Replacing an exponential by a rational function for a Yukawa well on the half-line

(a) A particle on the half-line x > 0, with ψ(0) = 0, has H = −d²/dx² + V with V = −4e^(−x)/x (ħ²/2m = 1). E₀ is its lowest energy. Enclose E₀ using only rational arithmetic for the lower bound.
(b) As in (a), with V = −8e^(−x)/x.
(c) As in (a), with V = −12e^(−x)/x.

Bounds are rounded outwards (lower ones down, upper ones up). Gaps and percentages come from the rounded numbers as printed.

(a) Writing ψ = xf(x) makes f a radial function in 3 dimensions, with ∇²f = f″ + 2f′/x and weight x².

For real W(x), integrating ‖f′ + Wf‖² by parts gives H = A†A + U, with A = d/dx + W and U = V + div W − W², where div W = W′ + 2W/x (it is enough to treat f that vanish near x = 0). As A†A ≥ 0, E₀ ≥ inf U, and a number lies under U if the difference can be written with no negative term. Cutting the series of e^x makes the well deeper, so V may be replaced by a rational function under it.

With V ≥ −4/(x + x²) and W = (10x + 17)/(8(x + 1)),
  div W − W² = −(100x³ + 180x² − 87x − 272)/(64x(x + 1)²)
  x(x + 1)²(U + 53/30) = 49x³/240 + 173x²/240 − 839x/960 + 1/4 = (x − 1/2)²(49x/240 + 37/40) + 3/160 ≥ 0
so E₀ ≥ −53/30 > −1.767.

With V ≥ −4/(x + x² + x³/2) and W = (7x + 13)/(6(x + 1)),
  div W − W² = −(49x³ + 98x² − 35x − 156)/(36x(x + 1)²)
  x(x + 1)²(x² + 2x + 2)(U + 17/12) = x⁵/18 + 2x⁴/9 + 49x³/18 + 4x²/3 − 23x/9 + 2/3 = (1/18)x³(x + 2)² + (x − 2/5)²(5x/2 + 4/3) + 2(x − 17/36)² + 119/16200 ≥ 0
so E₀ ≥ −17/12 > −1.417.

Upper bound. With the true V, f = e^(−ax) has ⟨H⟩ = a² − 4a(2a/(2a + 1))², least near a = 1.75. For a = 5/3, E₀ ≤ 25/9 − (20/3)(10/13)² = −1775/1521 < −1.166.

So −1.417 ≤ E₀ ≤ −1.166, a gap of 8.3% of the kinetic energy (3.03). Numerically (uncertified) E₀ ≈ −1.1849. On the same scale the lower bounds −1.767 and −1.417 miss it by 19% and 7.7%, and the upper by 0.62%.

(b) With V ≥ −8/(x + x²) and W = (38x + 49)/(12(x + 1)),
  div W − W² = −(1444x³ + 2812x² + 445x − 1176)/(144x(x + 1)²)
  x(x + 1)²(U + 165/16) = 41x³/144 + 79x²/72 − 7x/9 + 1/6 = (49/54)(x − 3/7)² + 41x³/144 + 41x²/216 ≥ 0
so E₀ ≥ −165/16 > −10.313.

With V ≥ −8/(x + x² + x³/2) and W = (49x + 66)/(16(x + 1)),
  div W − W² = −(2401x³ + 4900x² + 948x − 2112)/(256x(x + 1)²)
  x(x + 1)²(x² + 2x + 2)(U + 155/16) = 79x⁵/256 + 109x⁴/128 + 905x³/128 + 75x²/16 − 113x/32 + 1/2 = (x − 1/4)²(79x³/256 + 515x²/512 + 15x/2 + 8) + 221x³/4096 + 3069x²/8192 ≥ 0
so E₀ ≥ −155/16 > −9.688.

Upper bound. With the true V, f = e^(−ax) has ⟨H⟩ = a² − 8a(2a/(2a + 1))², least near a = 3.85. For a = 19/5, E₀ ≤ 361/25 − (152/5)(38/43)² < −9.301.

So −9.688 ≤ E₀ ≤ −9.301, a gap of 2.6% of the kinetic energy (14.8). Numerically (uncertified) E₀ ≈ −9.3094. On the same scale the lower bounds −10.313 and −9.688 miss it by 6.8% and 2.6%, and the upper by 0.057%.

(c) With V ≥ −12/(x + x²) and W = (102x + 121)/(20(x + 1)),
  div W − W² = −(10404x³ + 20604x² + 6101x − 4840)/(400x(x + 1)²)
  x(x + 1)²(U + 53/2) = 49x³/100 + 149x²/100 − 301x/400 + 1/10 = (x − 1/4)²(49x/100 + 8/5) + 27x²/200 + 27x/1600 ≥ 0
so E₀ ≥ −53/2 = −26.5.

With V ≥ −12/(x + x² + x³/2) and W = 2(63x + 76)/(25(x + 1)),
  div W − W² = −2(7938x³ + 16002x² + 4927x − 3800)/(625x(x + 1)²)
  x(x + 1)²(x² + 2x + 2)(U + 129/5) = 249x⁵/625 + 744x⁴/625 + 7261x³/625 + 5634x²/625 − 2258x/625 + 8/25 = (x − 1/6)²(249x³/625 + 827x²/625 + 5112x/625 + 288/25) + 9671x³/2500 + 4141x²/22500 ≥ 0
so E₀ ≥ −129/5 = −25.8.

Upper bound. With the true V, f = e^(−ax) has ⟨H⟩ = a² − 12a(2a/(2a + 1))², least near a = 5.90. For a = 29/5, E₀ ≤ 841/25 − (348/5)(58/63)² < −25.35.

So −25.80 ≤ E₀ ≤ −25.35, a gap of 1.3% of the kinetic energy (34.8). Numerically (uncertified) E₀ ≈ −25.363. On the same scale the lower bounds −26.50 and −25.80 miss it by 3.3% and 1.3%, and the upper by 0.037%.